Closed-form bounds for a 14-site piece of the square lattice in the Hubbard model

The sites, with one orbital each, lie on a square grid:

     1   2   3   4
 5   6   7   8   9  10
11  12          13  14

The 18 nearest-neighbour bonds are 1–2–3–4, 5–6–7–8–9–10, 11–12, 13–14, 1–6, 2–7, 3–8, 4–9, 5–11, 6–12, 9–13 and 10–14. The Hamiltonian is H = −t Σ hᵢⱼ + U Σ nᵢ↑nᵢ↓, where hᵢⱼ = Σσ (c†ᵢσ cⱼσ + h.c.) hops along a bond. Here t = 1 and U = 1, so energies are in units of t.

We bracket E₀, the lowest energy of this finite lattice model with 14 electrons, from the bond graph and its spectrum. Working figures are rounded, while bounds come from interval arithmetic.

Bounds are rounded outwards (lower ones down, upper ones up), and working figures to the nearest. Gaps and percentages come from the printed bounds, and a percentage after “at least” is rounded down.

The graph is bipartite, with the seven sites 1, 3, 5, 7, 9, 12 and 14 on one sublattice and seven on the other, so by Lieb's theorem the ground state has spin 0. Its adjacency matrix A has two zero eigenvalues, and the others are ±x, where y = x² solves y⁶ − 18y⁵ + 111y⁴ − 278y³ + 261y² − 72y + 4 = 0. So x = 2.80236, 2.31691, 1.77332, 1.10771, 0.57730 and 0.27163. Dropping the repulsion gives E₀ ≥ −2Σx ≥ −17.699.

At half filling the repulsion equals 0.5Σ(nᵢ − 1)². Give each site all of its repulsion and half of each hop. Its d neighbours act as one orbital with hopping √d/2, so that star's lowest energy is 0.25 − √(0.0625 + d). With eight of degree 2, four of degree 3 and two of degree 4, E₀ ≥ −8×1.1862 − 4×1.5000 − 2×1.7656 = −19.0208, which is below −2Σx.

Langer and Mattis's bound splits H − 3.5 by spin, into two copies of Tσ + 0.25Σsᵢ(nᵢσ − ½), where Tσ is one spin's hopping and sᵢ = 2nᵢ,−σ − 1 = ±1 is conserved. With s the diagonal matrix of those signs, each is at least −½tr√(A² + 0.0625 − 0.25(As + sA)). Changing sign on one sublattice reverses only the last term, so by concavity it can be dropped:
E₀ ≥ 3.5 − tr√(A² + 0.0625) ≈ 3.5 − 2(2.8135 + 2.3304 + 1.7909 + 1.1356 + 0.6291 + 0.3692) − 2×0.25 = −15.1374, and the certified bound is E₀ ≥ −15.138.

For upper bounds, let the two spins fill the negative levels of −A with opposite staggered potentials ±Δ. At Δ = 0.1, with ω = √(x² + Δ²), each eigenvalue ±x contributes −x²/ω to the hopping energy and Δ/ω to the total staggered moment.

x | eigenvalues | ω | x²/ω | Δ/ω
2.80236 | 2 | 2.80414 | 2.80058 | 0.03566
2.31691 | 2 | 2.31907 | 2.31475 | 0.04312
1.77332 | 2 | 1.77614 | 1.77050 | 0.05630
1.10771 | 2 | 1.11221 | 1.10323 | 0.08991
0.57730 | 2 | 0.58590 | 0.56883 | 0.17068
0.27163 | 2 | 0.28945 | 0.25491 | 0.34548
0.00000 | 2 | 0.10000 | 0.00000 | 1.00000

The hopping energy is −17.62560, and the moment per site is m = 0.248736. Each site's double occupancy is (1 − mᵢ²)/4, and uneven moments only lower the total, so this spin-density wave's repulsion is at most 3.5(1 − m²) ≈ 3.28346, and E₀ ≤ −14.342. A self-consistent unrestricted determinant reaches −14.471, with |n↑ − n↓| = 0.55 (5, 10, 12, 13), 0.12 (11, 14), 0.05 (6, 9), 0.04 (1, 2, 3, 4) and 0.02 (7, 8) on the sites in brackets.

A product of singlets puts the two-electron ground state on 1–2, 3–4, 5–11, 6–12, 7–8, 9–13 and 10–14 (0.5 − √4.25 = −1.56155 each). The other 11 bonds average to zero, so E₀ ≤ −10.930.

With the unrestricted determinant, −15.138 ≤ E₀ ≤ −14.471, a gap of 4.6% of that state's binding energy from separate sites. A matrix-product state of bond dimension 200 reaches −14.690, so at least 32% of that gap is on the upper side. Redoing the closed-form constructions at other U gives:

U | E₀ ≥ | ≤ spin-density wave | ≤ product of singlets | gap to the best of these
0.5 | −16.316 | −15.997 | −12.358 | 2.0%
2 | −13.215 | −11.466 | −8.652 | 15%
4 | −10.437 | −7.645 | −5.798 | 37%
8 | −7.126 | −4.296 | −3.304 | 66%
16 | −4.167 | −2.223 | −1.723 | 87%